Bounding H² instead of H: eight Pauli strings on four qubits

Each site has a spin ½ with Pauli matrices X, Y, Z, and a string is a product of these. Enclose the lowest eigenvalue E₀ of
  (a) H = Z₁X₂ + X₁Z₂ − 2Y₁Z₄ − Y₂X₃ + Y₂X₄ − 2X₁Z₃Z₄ − Z₁Y₃Z₄ + 2X₂Z₃X₄
  (b) H = 2Z₁X₂ + X₁Z₂ + Y₁Z₄ + 2Y₂X₃ − 2Y₂X₄ − X₁Z₃Z₄ + 2Z₁Y₃Z₄ + X₂Z₃X₄

Bounds are rounded outwards (lower ones down, upper ones up). Percentages come from the rounded numbers as printed.

(a) A sum Σ aP of mutually anticommuting strings squares to Σ a², so it is at least −√(Σ a²). Splitting the terms into such groups,
  X₁Z₂ − Y₂X₃ − Z₁Y₃Z₄ ≥ −√(1 + 1 + 1) = −√3
  Y₂X₄ + 2X₂Z₃X₄ − 2Y₁Z₄ − 2X₁Z₃Z₄ ≥ −√(1 + 4 + 4 + 4) = −√13
  Z₁X₂ ≥ −1
and E₀ ≥ −1 − √3 − √13 ≥ −6.3377.

In H², only commuting pairs leave cross terms:
  2(Z₁X₂)(X₁Z₂) = 2Y₁Y₂
  2(Z₁X₂)(−Z₁Y₃Z₄) = −2X₂Y₃Z₄
  2(Z₁X₂)(2X₂Z₃X₄) = 4Z₁Z₃X₄
  2(X₁Z₂)(−2X₁Z₃Z₄) = −4Z₂Z₃Z₄
  2(−2Y₁Z₄)(−Y₂X₃) = 4Y₁Y₂X₃Z₄
  2(−Y₂X₃)(Y₂X₄) = −2X₃X₄
  2(−Y₂X₃)(2X₂Z₃X₄) = 4Z₂Y₃X₄
  2(−2X₁Z₃Z₄)(−Z₁Y₃Z₄) = −4Y₁X₃
  2(−Z₁Y₃Z₄)(2X₂Z₃X₄) = 4Z₁X₂X₃Y₄
So H² = 17 + 2Y₁Y₂ − 2X₂Y₃Z₄ + 4Z₁Z₃X₄ − 4Z₂Z₃Z₄ + 4Y₁Y₂X₃Z₄ − 2X₃X₄ + 4Z₂Y₃X₄ − 4Y₁X₃ + 4Z₁X₂X₃Y₄.

Grouping again,
  2Y₁Y₂ − 2X₂Y₃Z₄ ≤ √(4 + 4) = 2√2
  −4Y₁X₃ − 4Z₂Z₃Z₄ + 4Z₁X₂X₃Y₄ ≤ √(16 + 16 + 16) = 4√3
  −2X₃X₄ + 4Z₁Z₃X₄ + 4Z₂Y₃X₄ + 4Y₁Y₂X₃Z₄ ≤ √(4 + 16 + 16 + 16) = 2√13
Thus H² ≤ 17 + 2√2 + 4√3 + 2√13 and E₀ ≥ −5.8282.

For an upper bound, start from the uniform mixture with Z₁X₂ = X₂Z₃X₄ = −1, Z₁Y₃Z₄ = 1. With c = cos θ and s = sin θ, U = exp(iθG/2) has U†PU = cP + i·sPG if P anticommutes with G. Apply U in turn for
  G = X₁X₂Y₄, c₁ = 4/5, s₁ = −3/5
  G = Z₁Z₂X₃, c₂ = 4/5, s₂ = 3/5
  G = Y₁X₂Z₃Y₄, c₃ = 15/17, s₃ = −8/17
  G = Z₂Z₃, c₄ = 24/25, s₄ = −7/25
Only products of the fixed strings have nonzero means in the starting state, so ⟨Z₁X₂⟩ = −c₁c₂c₃c₄ = −1152/2125, ⟨X₁Z₂⟩ = s₁s₂ = −9/25, ⟨Y₁Z₄⟩ = −c₁s₃ = 32/85, ⟨Y₂X₃⟩ = c₁s₂ = 12/25, ⟨Y₂X₄⟩ = c₁c₃s₄ = −84/425, ⟨X₁Z₃Z₄⟩ = −s₁ = 3/5, ⟨Z₁Y₃Z₄⟩ = c₂c₃c₄ = 288/425, ⟨X₂Z₃X₄⟩ = −c₁c₃c₄ = −288/425. This gives ⟨H⟩ = −1152/2125 − 9/25 − 2·(32/85) − 12/25 − 84/425 − 2·(3/5) − 288/425 + 2·(−288/425) ≤ −5.5656.

Hence −5.8282 ≤ E₀ ≤ −5.5656, a gap of 4.7% of the trial energy's depth below the spectrum's mean (at 0). Numerically (uncertified) E₀ ≈ −5.6965, so the lower bound has 50% of the slack.

(b) Grouping the terms,
  2Z₁X₂ + 2Y₂X₃ − X₁Z₃Z₄ ≥ −√(4 + 4 + 1) = −3
  X₁Z₂ − 2Y₂X₄ + Y₁Z₄ + 2Z₁Y₃Z₄ ≥ −√(1 + 4 + 1 + 4) = −√10
  X₂Z₃X₄ ≥ −1
and E₀ ≥ −4 − √10 ≥ −7.1623.

The cross terms are
  2(2Z₁X₂)(X₁Z₂) = 4Y₁Y₂
  2(2Z₁X₂)(2Z₁Y₃Z₄) = 8X₂Y₃Z₄
  2(2Z₁X₂)(X₂Z₃X₄) = 4Z₁Z₃X₄
  2(X₁Z₂)(−X₁Z₃Z₄) = −2Z₂Z₃Z₄
  2(Y₁Z₄)(2Y₂X₃) = 4Y₁Y₂X₃Z₄
  2(2Y₂X₃)(−2Y₂X₄) = −8X₃X₄
  2(2Y₂X₃)(X₂Z₃X₄) = −4Z₂Y₃X₄
  2(−X₁Z₃Z₄)(2Z₁Y₃Z₄) = 4Y₁X₃
  2(2Z₁Y₃Z₄)(X₂Z₃X₄) = −4Z₁X₂X₃Y₄
So H² = 20 + 4Y₁Y₂ + 8X₂Y₃Z₄ + 4Z₁Z₃X₄ − 2Z₂Z₃Z₄ + 4Y₁Y₂X₃Z₄ − 8X₃X₄ − 4Z₂Y₃X₄ + 4Y₁X₃ − 4Z₁X₂X₃Y₄.

Grouping again,
  4Y₁Y₂ + 4Z₁Z₃X₄ − 2Z₂Z₃Z₄ ≤ √(16 + 16 + 4) = 6
  4Y₁X₃ + 8X₂Y₃Z₄ ≤ √(16 + 64) = 4√5
  −8X₃X₄ − 4Z₂Y₃X₄ + 4Y₁Y₂X₃Z₄ − 4Z₁X₂X₃Y₄ ≤ √(64 + 16 + 16 + 16) = 4√7
Thus H² ≤ 26 + 4√5 + 4√7 and E₀ ≥ −6.7474.

For an upper bound, start from the uniform mixture with Z₁X₂ = X₂Z₃X₄ = Z₁Y₃Z₄ = −1. Apply U in turn for
  G = Z₁Z₂X₃, c₁ = 15/17, s₁ = −8/17
  G = Z₂Z₃, c₂ = 12/13, s₂ = 5/13
  G = X₁Y₂Z₃X₄, c₃ = 12/13, s₃ = 5/13
  G = Y₁X₂Z₃Y₄, c₄ = 40/41, s₄ = 9/41
Then ⟨Z₁X₂⟩ = −c₁c₂c₄ = −7200/9061, ⟨X₁Z₂⟩ = −c₂s₃ = −60/169, ⟨Y₁Z₄⟩ = −c₂c₃s₄ = −1296/6929, ⟨Y₂X₃⟩ = s₁c₃ = −96/221, ⟨Y₂X₄⟩ = s₂ = 5/13, ⟨X₁Z₃Z₄⟩ = −s₁c₂s₃ = 480/2873, ⟨Z₁Y₃Z₄⟩ = −c₁c₂c₃c₄ = −86400/117793, ⟨X₂Z₃X₄⟩ = −c₂c₃c₄ = −5760/6929. This gives ⟨H⟩ = 2·(−7200/9061) − 60/169 − 1296/6929 + 2·(−96/221) − 2·(5/13) − 480/2873 + 2·(−86400/117793) − 5760/6929 ≤ −6.2346.

Hence −6.7474 ≤ E₀ ≤ −6.2346, a gap of 8.2% of the trial energy's depth below the spectrum's mean (at 0). Numerically E₀ ≈ −6.5189, so the upper bound has 55% of the slack.